Testing whether energies add for a linear-plus-quadratic potential in three dimensions

A particle in three dimensions has H = −∇² + V with V = r² + r/4 (ħ²/2m = 1). E₀ is its lowest energy with angular momentum ℓ = 2. Writing ψ = r²Yf(r), with Y a spherical harmonic, makes f a radial function in 7 dimensions, with ∇²f = f″ + 6f′/r and weight r⁶. Let e₁ and e₂ be the corresponding energies with V replaced by V₁ = r/4 and by V₂ = r². Prove or refute the claim E₀ ≥ e₁ + e₂.

Bounds are rounded outwards (lower ones down, upper ones up). Percentages and bounds on e₁ + e₂ come from the rounded numbers as printed.

Adding the two Hamiltonians counts the kinetic energy twice, so the claim is not automatic. For real W(r), integrating ‖f′ + Wf‖² by parts gives H = A†A + U, with A = d/dr + W and U = V + div W − W², where div W = W′ + 6W/r (it is enough to treat f that vanish near r = 0). As A†A ≥ 0, H ≥ inf U, and a number lies under U if the difference can be written with no negative term.

For V₁. With W = a, U = r/4 − a² + 6a/r, and inf U is largest near a = 0.721. For W = 2/3,
  div W = 4/r and W² = 4/9
  U = r/4 − 4/9 + 4/r
  r(U − 14/9) = r²/4 − 2r + 4 = (1/4)(r − 4)² ≥ 0
so e₁ ≥ 14/9 > 1.55.

For V₂. With W = ar, U = (1 − a²)r² + 7a, and inf U is largest near a = 1.00. For W = r,
  div W = 7 and W² = r²
  U = 7
so e₂ ≥ 7.

For V. The state f = e^(−a²r²/2) has ⟨rⁿ⁺²⟩/⟨rⁿ⟩ = (n + 7)/(2a²) and ⟨r⟩ = 16/(5√π·a), and kinetic energy 7a²/2. So ⟨H⟩ = 7a²/2 + 7/(2a²) + 4/(5√π·a), which has a minimum near a = 1.02, and a = 1 gives E₀ ≤ 7/2 + 7/2 + 4/(5√π) = 7 + 4/(5√π) < 7.46.

So E₀ ≤ 7.46 < 8.55 ≤ e₁ + e₂, and the claim is false. Numerically (uncertified) e₁ ≈ 1.686, e₂ ≈ 7.000 and E₀ ≈ 7.448, so the sum is off by 17% of the height above the bottom of the well.